# Decoupling the two spins with squares of Cholesky vectors: 4 electrons in 5 orbitals of vinylborane with its H4–C1–C2–B dihedral at 0°

Vinylborane (C₂H₅B, SMILES C=CB, with its heavy atoms numbered from the left), with its H4–C1–C2–B dihedral at 0°. Bond lengths in Å: C1–C2 1.33; C1–H4 1.08. We keep 4 electrons in 5 localized RHF/6-31G* orbitals, and freeze the other 18. Filled in the mean field: 1 = σ(C1–H4), 2 = π(C1–C2). Empty: 3 = p(B), 4 = π*(C1–C2), 5 = σ*(C1–H4). The exchange integrals (pq|pq) listed below are rounded up, to keep the repulsion positive.

H = Σ h_pq E_pq + ½ Σ (pq|rs) (E_pq E_rs − δ_qr E_ps), where E_pq = a†_p↑ a_q↑ + a†_p↓ a_q↓. It is defined by these rounded integrals, in units of 10 millihartree, with h_pq = h_qp and (pq|rs) = (qp|rs) = (rs|pq). Any others are zero.
h11 = −209, h22 = −151, h33 = −73, h44 = −130, h55 = −117, h15 = −13, h23 = 13, h24 = −18, h34 = 13
(11|11) = 70, (11|22) = 35, (11|33) = 20, (11|44) = 40, (11|55) = 65, (22|22) = 43, (22|33) = 27, (22|44) = 45, (22|55) = 35, (33|33) = 47, (33|44) = 26, (33|55) = 20, (44|44) = 51, (44|55) = 40, (55|55) = 65
(12|12) = 2, (14|14) = 3, (15|15) = 16, (23|23) = 3, (24|24) = 13, (25|25) = 2, (34|34) = 2, (45|45) = 2
(11|15) = 1, (11|23) = −4, (11|24) = 11, (11|34) = −3, (22|15) = 7, (22|23) = −5, (22|24) = −1, (22|34) = 1, (33|15) = 1, (33|23) = 5, (33|24) = −4, (33|34) = 1, (44|15) = 9, (44|23) = −6, (55|15) = −1, (55|23) = −4, (55|24) = 10, (55|34) = −3
(12|14) = 2, (12|25) = 1, (12|45) = 1, (14|25) = 1, (14|45) = 2, (15|23) = −2, (15|24) = 3, (15|34) = −1, (23|24) = −1, (24|34) = −4, (25|45) = 1

Proved bounds are rounded outwards, and the gaps between them come from the printed numbers. Means, estimates and other approximate numbers below are rounded one at a time, so a list of them can miss its exact total in the last digit, and one that shows as zero may just be small. The bounds and gains that are used to compare choices come from unrounded coefficients, so a proof with rounded ones can differ from them. Choices that are combined are tuned again together, so their gains do not simply add.

The aim is to bound the lowest energy E of 4 electrons from below. Every level has a state with two electrons of each spin. One spin then has 10 states, against 100 for both together. So the plan is to pay for the repulsion between opposite spins with squares, and to solve what is left for each spin exactly.

## A trial state

H is small enough to diagonalize numerically, so we use the ground state and its energy to choose a short trial state, allowing up to seven configurations and 26 determinants in all. For an upper bound, mix these configurations, where |20↑↓0⟩ means a†_1↑ a†_1↓ a†_3↑ a†_4↓ acting on the vacuum, and so on:
φ1 = |22000⟩
φ2 = |20020⟩
φ3 = |02002⟩
φ4 = |20↑↓0⟩ − |20↓↑0⟩
φ5 = |↑↑0↓↓⟩ − 2|↑↓0↑↓⟩ + |↑↓0↓↑⟩ + |↓↑0↑↓⟩ − 2|↓↑0↓↑⟩ + |↓↓0↑↑⟩
φ6 = |↑↑↓0↓⟩ − |↑↓↑0↓⟩ − |↓↑↓0↑⟩ + |↓↓↑0↑⟩
φ7 = |20200⟩
The determinant |22000⟩ has the energy −2·209 − 2·151 + 70 + 43 + 4·35 − 2·2 = −471. By the Slater–Condon rules, the lower triangle of ⟨φi|H + 471|φj⟩ is
φ1: 0
φ2: 13, 68
φ3: 16, 0, 179
φ4: −2, 14, 0, 130
φ5: 18, 12, 12, −12, 1626
φ6: −8, 0, −8, 10, 42, 560
φ7: 3, 2, 0, 16, 0, −8, 104
Take ψ = 100 φ1 − 18 φ2 − 9 φ3 + 3 φ4 − φ5 + φ6 − 3 φ7. Then ⟨ψ|H + 471|ψ⟩ = −43673 and ⟨ψ|ψ⟩ = 10448, so E ≤ −471 − 43673/10448 ≤ −475.18.

## The repulsion between the spins

For one spin, let δn1 be the occupation of orbital 1 less its value in φ1, let T12 = a†_1 a_2 + a†_2 a_1, and so on, and let X_pq be δn_p for p = q and T_pq for p < q. Then
H = −183 + H↑ + H↓ + C, with C = Σ (pq|rs) X_pq↑ X_rs↓.
Here H↑ has all the terms that act only on up electrons, along with the mean field of the down electrons in φ1, and likewise H↓. Eliminate δn5, since the δn add up to zero, and factorize C by Cholesky's method, each time taking the largest remaining diagonal element among the T that excite φ1. With the vectors rounded, and their weights lowered to keep the rest positive,
C = 15.8 L1↑ L1↓ + 12.3 L2↑ L2↓ + 2.9 L3↑ L3↓ + 2.6 L4↑ L4↓ + 1.6 L5↑ L5↓ + C′
L1 = T15 + 0.13 δn1 + 0.5 δn2 + 0.13 δn3 + 0.63 δn4 − 0.13 T23 + 0.19 T24 − 0.06 T34
L2 = T24 + 0.05 δn1 − 1.01 δn2 − 1.16 δn3 − 0.96 δn4 − 0.05 T23 − 0.31 T34
L3 = T14 + 0.67 T12 + 0.33 T25 + 0.67 T45
L4 = T23 + 0.11 δn1 − 0.22 δn2 + 3.17 δn3 − 0.48 δn4 + 0.02 T15 − 0.12 T34
L5 = T25 + 0.21 T12 + 0.03 T14 + 0.21 T45
Exact elimination shows that the matrix of C′ is positive too, so C′ is a sum of more such terms.

## The plain squares

The square (L↑ + L↓)² shows that L↑ L↓ ≥ −½ L↑² − ½ L↓². Using this for every term cancels the repulsion within each spin too, and leaves each spin the one-electron operator
F = −162.5 − 44.5 δn1 − 26.5 δn2 − 5 δn3 + 4.5 δn4 + 40.5 δn5 + 1.5 T15 − 3 T23 + T24 + 9 T34
Its lowest eigenvalue, rounded down and checked in exact arithmetic, gives Onsager's bound, E ≥ −183 − 2·163.12 = −509.24, which is about 34.06 below the upper bound. In φ1, each T_ia from a filled to an empty orbital has ⟨T_ia²⟩ = 1, so these squares have the mean Σ (ia|ia) = 3 + 16 + 3 + 13 + 2 = 37.

## Squares that nearly vanish

Let A be the anti-Hermitian partner of L, with a†_i a_a − a†_a a_i in place of each such T_ia, and no other terms. Then L + A annihilates φ1. For any w > 0 and any y,
w |L↑ + y A↑ + L↓/4w|² = ½ L↑ L↓ + w |L↑ + y A↑|² + L↓²/16w,
where |B|² = B†B, and the same square with the spins exchanged pays for the other half. The plain square has w = ¼ and y = 0. With y near 1, a larger w lowers φ1 less, but lowers the state that L excites more. Suppose that L has the weight K, and that the state excited by its first T lies Δ above φ1 in F. If nothing else mattered, the best values would be w = √(Δ² + K²)/4K and y = Δ/√(Δ² + K²), and would raise the bound by K + Δ − √(Δ² + K²).

That estimate takes each vector alone, and ignores all other states and terms. The last column is what each really adds to those above it, with every w and y tuned (computed, not proved).

| vector | K | Δ | estimated w | estimated gain | computed gain |
| --- | --- | --- | --- | --- | --- |
| L1 | 15.8 | 85 | 1.4 | 14.34 | 13.53 |
| L2 | 12.3 | 31 | 0.7 | 9.95 | 4.62 |
| L3 | 2.9 | 49 | 4.2 | 2.81 | 2.78 |
| L4 | 2.6 | 21.5 | 2.1 | 2.44 | 5.01 |
| L5 | 1.6 | 67 | 10.5 | 1.58 | 1.03 |

Treat L1, L2, L3, L4 and L5, and keep the plain squares for the rest. Each spin is then left with the matrix F − Σ K (w |L + y A|² + L²/16w − ½ L²). Rounding can spoil the best w and y, so for a proof we tune them three times, with different safety margins, and keep the best rounded set.
Tuning gives (w, y) = (0.68, 0.93) for L1, (w, y) = (0.36, 0.67) for L2, (w, y) = (0.88, 1.09) for L3, (w, y) = (0.35, 1.44) for L4 and (w, y) = (1.76, 0.96) for L5. With one spin's occupations written in a row, the lowest diagonal elements of its matrix are then about
11000: −149.5, 10100: −140.7, 01100: −120.4, 10010: −136.1, 01010: −124.7, 00110: −118.5, 00101: −108.5, 00011: −110.8
Its lowest eigenvector has a weight of about 0.65 on the mean field, and its lowest eigenvalue is at least −149.64. So E ≥ −183 − 2·149.64 = −482.28.

The lower bound is at most 7.10 below the upper bound. Evaluating each nonnegative part in ψ shows where that slack lies.

| part | slack |
| --- | --- |
| the squares for L1 | 0.92 |
| the squares for L2 | 1.78 |
| the squares for L3 | 0.58 |
| the squares for L4 | 1.22 |
| the squares for L5 | 0.14 |
| the plain squares for the rest of C | 0.95 |
| each spin's matrix, above its lowest eigenvalue | 1.51 |

## Recentring

Each spin can now move away from the mean field without paying for the repulsion between the two spins' displacements. To make it pay, measure each X from a new centre x. Then
C = Σ (pq|rs) [(X↑ − x)_pq (X↓ − x)_rs + x_pq (X↑ + X↓ − x)_rs].
Treat the first term as before, with the same A, and give each spin its own linear term and half of the constant. The best centres are the means of the X in the lowest state, or mixture of states, that results.

In the present eigenvector, the largest means are about −0.35 for δn2, 0.70 for T23 and −0.63 for T24. A numerical search leads to the centres −0.01 for δn1, −0.15 for δn2, 0.06 for δn3, 0.09 for δn4, 0.01 for δn5, −0.01 for T15, 0.02 for T23, −0.06 for T24 and −0.14 for T34.
Tuning gives (w, y) = (0.79, 0.92) for L1, (w, y) = (0.41, 0.8) for L2, (w, y) = (0.99, 1.04) for L3, (w, y) = (0.34, 0.88) for L4 and (w, y) = (1.69, 1) for L5. With one spin's occupations written in a row, the lowest diagonal elements of its matrix are then about
11000: −148.8, 10100: −133.9, 01100: −116.3, 10010: −140.1, 01010: −126.7, 00110: −117.0, 01001: −113.3, 00011: −120.9
Its lowest eigenvector has a weight of about 0.01 on the mean field, and its lowest eigenvalue is at least −148.89. So E ≥ −183 − 2·148.89 = −480.78.

The lower bound is at most 5.60 below the upper bound. Evaluating each nonnegative part in ψ shows where that slack lies.

| part | slack |
| --- | --- |
| the squares for L1 | 0.74 |
| the squares for L2 | 1.00 |
| the squares for L3 | 0.52 |
| the squares for L4 | 1.18 |
| the squares for L5 | 0.13 |
| the plain squares for the rest of C | 1.04 |
| each spin's matrix, above its lowest eigenvalue | 1.00 |
| rounding of the total and of the rows above | −0.01 |

## Result

So −480.78 ≤ E ≤ −475.18 is proved for this Hamiltonian. The window is 5.60 wide (about 56 millihartree), against the 4.18 by which the upper bound lies below the mean-field determinant. Diagonalizing in floating point gives E ≈ −475.37, which isn't part of the proof.

# The same method for 4 electrons in 5 orbitals of vinylborane with its H4–C1–C2–B dihedral at 65°

Vinylborane (C₂H₅B, SMILES C=CB, with its heavy atoms numbered from the left), turned about its C1–C2 bond so that the dihedral H4–C1–C2–B is 65° (from 0°). Bond lengths in Å: C1–C2 1.33; C1–H4 1.08. We keep 4 electrons in 5 localized RHF/6-31G* orbitals, and freeze the other 18. Filled in the mean field: 1 = σ(C1–H4), 2 = π(C1–C2). Empty: 3 = p(B), 4 = π*(C1–C2), 5 = σ*(C1–H4). The exchange integrals (pq|pq) listed below are rounded up, to keep the repulsion positive.

H = Σ h_pq E_pq + ½ Σ (pq|rs) (E_pq E_rs − δ_qr E_ps), where E_pq = a†_p↑ a_q↑ + a†_p↓ a_q↓. It is defined by these rounded integrals, in millihartree, with h_pq = h_qp and (pq|rs) = (qp|rs) = (rs|pq). Any others are zero.
h11 = −2077, h22 = −1456, h33 = −729, h44 = −1345, h55 = −1163, h12 = 58, h13 = 18, h14 = 19, h15 = −121, h23 = 150, h24 = −164, h25 = 13, h34 = 125, h35 = −19, h45 = −65
(11|11) = 705, (11|22) = 338, (11|33) = 198, (11|44) = 420, (11|55) = 647, (22|22) = 421, (22|33) = 292, (22|44) = 441, (22|55) = 336, (33|33) = 455, (33|44) = 265, (33|55) = 196, (44|44) = 509, (44|55) = 416, (55|55) = 646
(12|12) = 14, (13|13) = 3, (14|14) = 29, (15|15) = 158, (23|23) = 43, (24|24) = 123, (25|25) = 10, (34|34) = 18, (35|35) = 2, (45|45) = 21
(11|12) = −2, (11|13) = −16, (11|14) = −15, (11|15) = 7, (11|23) = −51, (11|24) = 104, (11|25) = −7, (11|34) = −29, (11|35) = 4, (11|45) = −1, (22|12) = −8, (22|13) = 1, (22|14) = −1, (22|15) = 61, (22|23) = −51, (22|24) = −25, (22|34) = 15, (22|35) = −3, (22|45) = −6, (33|12) = 2, (33|13) = 7, (33|14) = 5, (33|15) = 19, (33|23) = 52, (33|24) = −49, (33|25) = 3, (33|34) = 13, (33|35) = −4, (33|45) = −2, (44|12) = −7, (44|13) = −2, (44|14) = −5, (44|15) = 93, (44|23) = −71, (44|24) = 21, (44|34) = 3, (44|35) = −4, (44|45) = −7, (55|12) = −1, (55|13) = −15, (55|14) = −11, (55|15) = −10, (55|23) = −52, (55|24) = 98, (55|25) = −7, (55|34) = −27, (55|35) = 5
(12|13) = −4, (12|14) = 18, (12|15) = −1, (12|23) = 4, (12|24) = 1, (12|25) = 9, (12|34) = −1, (12|35) = −3, (12|45) = 14, (13|14) = −5, (13|15) = 1, (13|23) = 2, (13|24) = −5, (13|25) = −2, (13|34) = 2, (13|35) = 1, (13|45) = −4, (14|15) = 4, (14|23) = 2, (14|24) = −4, (14|25) = 13, (14|34) = 1, (14|35) = −5, (14|45) = 21, (15|23) = −16, (15|24) = 34, (15|25) = 3, (15|34) = −10, (15|35) = −7, (23|24) = −3, (23|25) = 1, (23|34) = −6, (23|45) = 2, (24|25) = −5, (24|34) = −42, (24|35) = 3, (24|45) = 4, (25|34) = 2, (25|35) = −3, (25|45) = 12, (34|35) = −1, (34|45) = −2, (35|45) = −4

The aim is to bound the lowest energy E of 4 electrons from below. Every level has a state with two electrons of each spin. One spin then has 10 states, against 100 for both together.

## A trial state

H is small enough to diagonalize numerically, so we use the ground state and its energy to choose a short trial state, allowing up to seven configurations and 26 determinants in all. For an upper bound, mix these configurations, where |20↑↓0⟩ means a†_1↑ a†_1↓ a†_3↑ a†_4↓ acting on the vacuum, and so on:
φ1 = |22000⟩
φ2 = |20020⟩
φ3 = |02002⟩
φ4 = |↑↓0↑↓⟩ − |↑↓0↓↑⟩ − |↓↑0↑↓⟩ + |↓↑0↓↑⟩
φ5 = |20200⟩
φ6 = |20↑↓0⟩ − |20↓↑0⟩
φ7 = |00022⟩
The determinant |22000⟩ has the energy −2·2077 − 2·1456 + 705 + 421 + 4·338 − 2·14 = −4616. By the Slater–Condon rules, the lower triangle of ⟨φi|H + 4616|φj⟩ is
φ1: 0
φ2: 123, 608
φ3: 158, 0, 1769
φ4: −94, −12, −12, 4192
φ5: 43, 18, 0, 0, 950
φ6: −6, 150, 0, 20, 170, 1160
φ7: 0, 158, 123, −94, 0, 0, 2377
Take ψ = 100 φ1 − 20 φ2 − 9 φ3 + 2 φ4 − 5 φ5 + 3 φ6 + 2 φ7. Then ⟨ψ|H + 4616|ψ⟩ = −449333 and ⟨ψ|ψ⟩ = 10544, so E ≤ −4616 − 449333/10544 ≤ −4658.6.

## The repulsion between the spins

For one spin, let δn1 be the occupation of orbital 1 less its value in φ1, let T12 = a†_1 a_2 + a†_2 a_1, and so on, and let X_pq be δn_p for p = q and T_pq for p < q. Then
H = −1802 + H↑ + H↓ + C, with C = Σ (pq|rs) X_pq↑ X_rs↓.
Eliminate δn5, since the δn add up to zero, and factorize C by Cholesky's method, each time taking the largest remaining diagonal element among the T that excite φ1. Stop when that element is 2 millihartree or less. With the vectors rounded, and their weights lowered to keep the rest positive,
C = 153 L1↑ L1↓ + 113 L2↑ L2↓ + 40 L3↑ L3↓ + 28 L4↑ L4↓ + 4 L5↑ L5↓ + C′
L1 = T15 + 0.11 δn1 + 0.45 δn2 + 0.18 δn3 + 0.65 δn4 − 0.01 T12 + 0.01 T13 + 0.03 T14 − 0.1 T23 + 0.22 T24 + 0.02 T25 − 0.06 T34 − 0.04 T35
L2 = T24 + 0.02 δn1 − 1.2 δn2 − 1.32 δn3 − 0.86 δn4 + 0.01 T12 − 0.05 T13 − 0.04 T14 − 0.05 T25 − 0.35 T34 + 0.04 T35 + 0.03 T45
L3 = T23 + 0.06 δn1 + 0.19 δn2 + 2.57 δn3 − 0.22 δn4 + 0.09 T12 + 0.05 T13 + 0.06 T14 − 0.02 T15 + 0.01 T24 + 0.03 T25 − 0.17 T34 − 0.01 T35 + 0.05 T45
L4 = T14 − 0.16 δn1 + 0.07 δn2 + 0.11 δn3 − 0.01 δn4 + 0.63 T12 − 0.19 T13 − 0.02 T15 − 0.02 T24 + 0.44 T25 − 0.16 T35 + 0.74 T45
L5 = T25 + 0.4 δn1 − 0.54 δn2 − 0.58 δn3 + 0.13 δn4 + 0.29 T12 − 0.01 T13 + 0.07 T14 + 0.05 T15 + 0.03 T23 + 0.05 T24 + 0.1 T34 − 0.16 T35 + 0.71 T45
Exact elimination shows that the matrix of C′ is positive too, so C′ is a sum of more such terms.

## The plain squares

The square (L↑ + L↓)² shows that L↑ L↓ ≥ −½ L↑² − ½ L↓². Using this for every term cancels the repulsion within each spin too, and leaves each spin the one-electron operator
F = −1590 − 445.5 δn1 − 243.5 δn2 − 9.5 δn3 + 27 δn4 + 384.5 δn5 + 42.5 T12 − 6.5 T13 − 4.5 T14 + T15 − 30 T23 − 16 T24 + T25 + 95 T34 − 17.5 T35 − 74.5 T45
Its lowest eigenvalue, rounded down and checked in exact arithmetic, gives Onsager's bound, E ≥ −1802 − 2·1594.2 = −4990.4, which is about 331.8 below the upper bound. In φ1, each T_ia from a filled to an empty orbital has ⟨T_ia²⟩ = 1, so these squares have the mean Σ (ia|ia) = 3 + 29 + 158 + 43 + 123 + 10 = 366.

## Squares that nearly vanish

The last column is what each really adds to those above it, with every w and y tuned (computed, not proved).

| vector | K | Δ | estimated w | estimated gain | computed gain |
| --- | --- | --- | --- | --- | --- |
| L1 | 153 | 830 | 1.4 | 139.0 | 138.0 |
| L2 | 113 | 270.5 | 0.6 | 90.3 | 43.9 |
| L3 | 40 | 234 | 1.5 | 36.6 | 46.9 |
| L4 | 28 | 472.5 | 4.2 | 27.2 | 20.6 |
| L5 | 4 | 628 | 39.3 | 4.0 | 2.1 |

Treat L1, L2, L3 and L4, and keep the plain squares for the rest.
Tuning gives (w, y) = (0.64, 0.91) for L1, (w, y) = (0.33, 0.69) for L2, (w, y) = (0.32, 0.89) for L3 and (w, y) = (0.6, 0.99) for L4. With one spin's occupations written in a row, the lowest diagonal elements of its matrix are then about
11000: −1468, 10100: −1330, 01100: −1131, 10010: −1352, 01010: −1177, 00110: −1075, 10001: −978, 01001: −1015
Its lowest eigenvector has a weight of about 0.99 on the mean field, and its lowest eigenvalue is at least −1469.8. So E ≥ −1802 − 2·1469.8 = −4741.6.

The lower bound is at most 83.0 below the upper bound.

| part | slack |
| --- | --- |
| the squares for L1 | 10.4 |
| the squares for L2 | 17.3 |
| the squares for L3 | 14.0 |
| the squares for L4 | 7.3 |
| the plain squares for the rest of C | 16.3 |
| each spin's matrix, above its lowest eigenvalue | 17.7 |

We also tried measuring each X in the squares from a new centre, found by a numerical search. It was still not worth treating any other vector. A proof with the new centres raises the bound by only about 6.6, so keep the simpler one.

## Result

So −4741.6 ≤ E ≤ −4658.6 is proved for this Hamiltonian. The window is 83.0 millihartree wide, against the 42.6 by which the upper bound lies below the mean-field determinant. Diagonalizing in floating point gives E ≈ −4661.9, which isn't part of the proof.

# The same method for 4 electrons in 5 orbitals of vinylborane with its H4–C1–C2–B dihedral at 80°

Vinylborane (C₂H₅B, SMILES C=CB, with its heavy atoms numbered from the left), turned about its C1–C2 bond so that the dihedral H4–C1–C2–B is 80° (from 0°). Bond lengths in Å: C1–C2 1.33; C2–B 1.54; C1–H4 1.08. We keep 4 electrons in 5 localized RHF/6-31G* orbitals, and freeze the other 18. Filled in the mean field: 1 = σ(C1–H4), 2 = π(C1–C2–B). Empty: 3 = π*(C2–B), 4 = π*(C1–C2), 5 = σ*(C1–H4). The exchange integrals (pq|pq) listed below are rounded up, to keep the repulsion positive.

H = Σ h_pq E_pq + ½ Σ (pq|rs) (E_pq E_rs − δ_qr E_ps), where E_pq = a†_p↑ a_q↑ + a†_p↓ a_q↓. It is defined by these rounded integrals, in millihartree, with h_pq = h_qp and (pq|rs) = (qp|rs) = (rs|pq). Any others are zero.
h11 = −2062, h22 = −1419, h33 = −751, h44 = −1406, h55 = −1137, h12 = 57, h13 = −20, h14 = 11, h15 = −114, h23 = −145, h24 = −141, h25 = 22, h34 = −79, h35 = 31, h45 = −65
(11|11) = 708, (11|22) = 317, (11|33) = 199, (11|44) = 439, (11|55) = 646, (22|22) = 424, (22|33) = 316, (22|44) = 421, (22|55) = 317, (33|33) = 442, (33|44) = 265, (33|55) = 199, (44|44) = 514, (44|55) = 432, (55|55) = 642
(12|12) = 12, (13|13) = 3, (14|14) = 32, (15|15) = 158, (23|23) = 50, (24|24) = 108, (25|25) = 10, (34|34) = 16, (35|35) = 3, (45|45) = 24
(11|12) = 3, (11|13) = 22, (11|14) = −16, (11|15) = 10, (11|23) = 50, (11|24) = 99, (11|25) = −16, (11|34) = 22, (11|35) = −8, (11|45) = 8, (22|12) = −10, (22|13) = −4, (22|14) = 3, (22|15) = 56, (22|23) = 49, (22|24) = −40, (22|25) = 6, (22|34) = −21, (22|35) = 8, (22|45) = −10, (33|13) = −10, (33|14) = 6, (33|15) = 20, (33|23) = −44, (33|24) = −55, (33|25) = 9, (33|34) = −11, (33|35) = 6, (33|45) = −5, (44|12) = −9, (44|13) = 3, (44|14) = −1, (44|15) = 98, (44|23) = 70, (44|24) = 44, (44|35) = 6, (44|45) = −6, (55|12) = 3, (55|13) = 20, (55|14) = −12, (55|15) = −9, (55|23) = 50, (55|24) = 92, (55|25) = −17, (55|34) = 20, (55|35) = −9, (55|45) = 8
(12|13) = 4, (12|14) = 16, (12|15) = −5, (12|23) = −5, (12|24) = 2, (12|25) = 6, (12|34) = 2, (12|35) = 2, (12|45) = 13, (13|14) = 4, (13|15) = −4, (13|23) = 2, (13|24) = 7, (13|25) = 1, (13|34) = 2, (13|45) = 5, (14|15) = 8, (14|23) = −1, (14|24) = −4, (14|25) = 13, (14|35) = 4, (14|45) = 22, (15|23) = 14, (15|24) = 33, (15|25) = 5, (15|34) = 8, (15|35) = 9, (15|45) = −3, (23|24) = −2, (23|25) = 1, (23|34) = −13, (23|35) = 3, (23|45) = −4, (24|25) = −12, (24|34) = 35, (24|35) = −6, (24|45) = 8, (25|34) = −4, (25|35) = 4, (25|45) = 10, (34|35) = −3, (34|45) = 4, (35|45) = 2

The aim is to bound the lowest energy E of 4 electrons from below. Every level has a state with two electrons of each spin. One spin then has 10 states, against 100 for both together.

## A trial state

H is small enough to diagonalize numerically, so we use the ground state and its energy to choose a short trial state, allowing up to seven configurations and 26 determinants in all. For an upper bound, mix these configurations, where |2↑0↓0⟩ means a†_1↑ a†_1↓ a†_2↑ a†_4↓ acting on the vacuum, and so on:
φ1 = |22000⟩
φ2 = |20020⟩
φ3 = |02002⟩
φ4 = |20200⟩
φ5 = |↑↓0↑↓⟩ − |↑↓0↓↑⟩ − |↓↑0↑↓⟩ + |↓↑0↓↑⟩
φ6 = |2↑0↓0⟩ − |2↓0↑0⟩
φ7 = |00022⟩
The determinant |22000⟩ has the energy −2·2062 − 2·1419 + 708 + 424 + 4·317 − 2·12 = −4586. By the Slater–Condon rules, the lower triangle of ⟨φi|H + 4586|φj⟩ is
φ1: 0
φ2: 108, 564
φ3: 158, 0, 1788
φ4: 50, 16, 0, 900
φ5: −92, −14, −14, 0, 4064
φ6: 2, 170, 0, −26, −120, 684
φ7: 0, 158, 108, 0, −92, 0, 2336
Take ψ = 100 φ1 − 19 φ2 − 9 φ3 − 5 φ4 + 2 φ5 + 4 φ6 + 2 φ7. Then ⟨ψ|H + 4586|ψ⟩ = −411268 and ⟨ψ|ψ⟩ = 10519, so E ≤ −4586 − 411268/10519 ≤ −4625.0.

## The repulsion between the spins

For one spin, let δn1 be the occupation of orbital 1 less its value in φ1, let T12 = a†_1 a_2 + a†_2 a_1, and so on, and let X_pq be δn_p for p = q and T_pq for p < q. Then
H = −1766 + H↑ + H↓ + C, with C = Σ (pq|rs) X_pq↑ X_rs↓.
Eliminate δn5, since the δn add up to zero, and factorize C by Cholesky's method, each time taking the largest remaining diagonal element among the T that excite φ1. Stop when that element is 2 millihartree or less. With the vectors rounded, and their weights lowered to keep the rest positive,
C = 154 L1↑ L1↓ + 100 L2↑ L2↓ + 47 L3↑ L3↓ + 30 L4↑ L4↓ + 3 L5↑ L5↓ + C′
L1 = T15 + 0.12 δn1 + 0.41 δn2 + 0.18 δn3 + 0.68 δn4 − 0.03 T12 − 0.03 T13 + 0.05 T14 + 0.09 T23 + 0.21 T24 + 0.03 T25 + 0.05 T34 + 0.06 T35 − 0.02 T45
L2 = T24 + 0.03 δn1 − 1.44 δn2 − 1.51 δn3 − 0.69 δn4 + 0.03 T12 + 0.08 T13 − 0.06 T14 + 0.01 T15 − 0.05 T23 − 0.13 T25 + 0.33 T34 − 0.08 T35 + 0.09 T45
L3 = T23 − 0.03 δn1 − 0.29 δn2 − 2.15 δn3 + 0.15 δn4 − 0.09 T12 + 0.06 T13 − 0.04 T14 − 0.25 T34 + 0.04 T35 − 0.07 T45
L4 = T14 − 0.15 δn1 + 0.09 δn2 + 0.11 δn3 + 0.06 δn4 + 0.52 T12 + 0.15 T13 + 0.01 T15 + 0.01 T24 + 0.38 T25 + 0.04 T34 + 0.1 T35 + 0.72 T45
L5 = T25 + 0.66 δn1 + 0.35 δn2 + 1.12 δn3 + 1.1 δn4 + 0.16 T12 + 0.12 T13 + 0.15 T14 + 0.1 T15 − 0.02 T23 − 0.02 T24 − 0.1 T34 + 0.4 T35 + 0.8 T45
Exact elimination shows that the matrix of C′ is positive too, so C′ is a sum of more such terms.

## The plain squares

The square (L↑ + L↓)² shows that L↑ L↓ ≥ −½ L↑² − ½ L↓². Using this for every term cancels the repulsion within each spin too, and leaves each spin the one-electron operator
F = −1590.5 − 468.5 δn1 − 239 δn2 + 22 δn3 − 33 δn4 + 370.5 δn5 + 45 T12 + 8 T13 − 7 T14 + 3.5 T15 + 29 T23 − 31.5 T24 + 4.5 T25 − 73.5 T34 + 32 T35 − 66.5 T45
Its lowest eigenvalue, rounded down and checked in exact arithmetic, gives Onsager's bound, E ≥ −1766 − 2·1597.2 = −4960.4, which is about 335.4 below the upper bound. In φ1, each T_ia from a filled to an empty orbital has ⟨T_ia²⟩ = 1, so these squares have the mean Σ (ia|ia) = 3 + 32 + 158 + 50 + 108 + 10 = 361.

## Squares that nearly vanish

The last column is what each really adds to those above it, with every w and y tuned (computed, not proved).

| vector | K | Δ | estimated w | estimated gain | computed gain |
| --- | --- | --- | --- | --- | --- |
| L1 | 154 | 839 | 1.4 | 140.0 | 136.3 |
| L2 | 100 | 206 | 0.6 | 77.0 | 60.0 |
| L3 | 47 | 261 | 1.4 | 42.8 | 26.1 |
| L4 | 30 | 435.5 | 3.6 | 29.0 | 13.2 |
| L5 | 3 | 609.5 | 50.8 | 3.0 | 3.6 |

Treat L1, L2, L3, L4 and L5, and keep the plain squares for the rest.
Tuning gives (w, y) = (0.59, 0.93) for L1, (w, y) = (0.31, 0.81) for L2, (w, y) = (0.43, 0.51) for L3, (w, y) = (0.45, 0.88) for L4 and (w, y) = (0.69, 1.51) for L5. With one spin's occupations written in a row, the lowest diagonal elements of its matrix are then about
11000: −1472, 10100: −1306, 01100: −1088, 10010: −1415, 01010: −1192, 00110: −1067, 10001: −999, 01001: −990
Its lowest eigenvector has a weight of about 0.13 on the mean field, and its lowest eigenvalue is at least −1478. So E ≥ −1766 − 2·1478 = −4722.

The lower bound is at most 97.0 below the upper bound.

| part | slack |
| --- | --- |
| the squares for L1 | 12.2 |
| the squares for L2 | 19.6 |
| the squares for L3 | 19.7 |
| the squares for L4 | 9.5 |
| the squares for L5 | 1.9 |
| the plain squares for the rest of C | 11.5 |
| each spin's matrix, above its lowest eigenvalue | 22.6 |

## Recentring

Each spin can now move away from the mean field without paying for the repulsion between the two spins' displacements. To make it pay, measure each X from a new centre x.

In the present eigenvector, the largest means are about −0.82 for δn2, 0.73 for δn4 and 0.59 for T24. A numerical search leads to the centres −0.02 for δn1, −0.2 for δn2, 0.05 for δn3, 0.16 for δn4, 0.01 for δn5, −0.12 for T12, −0.05 for T13, −0.02 for T15, −0.02 for T23, −0.07 for T24, −0.02 for T25, 0.18 for T34, 0.03 for T35 and 0.06 for T45.
Tuning gives (w, y) = (0.66, 0.92) for L1, (w, y) = (0.33, 0.69) for L2, (w, y) = (0.43, 0.94) for L3, (w, y) = (0.63, 0.99) for L4 and (w, y) = (0.52, 0.97) for L5. With one spin's occupations written in a row, the lowest diagonal elements of its matrix are then about
11000: −1466, 10100: −1318, 01100: −1098, 10010: −1396, 01010: −1226, 00110: −1109, 01001: −1024, 00011: −1002
Its lowest eigenvector has a weight of about 0.97 on the mean field, and its lowest eigenvalue is at least −1467.3. So E ≥ −1766 − 2·1467.3 = −4700.6.

The lower bound is at most 75.6 below the upper bound.

| part | slack |
| --- | --- |
| the squares for L1 | 9.8 |
| the squares for L2 | 19.3 |
| the squares for L3 | 11.8 |
| the squares for L4 | 6.8 |
| the squares for L5 | 1.1 |
| the plain squares for the rest of C | 12.0 |
| each spin's matrix, above its lowest eigenvalue | 14.6 |
| rounding of the total and of the rows above | 0.2 |

## Result

So −4700.6 ≤ E ≤ −4625.0 is proved for this Hamiltonian. The window is 75.6 millihartree wide, against the 39 by which the upper bound lies below the mean-field determinant. Diagonalizing in floating point gives E ≈ −4628.4, which isn't part of the proof.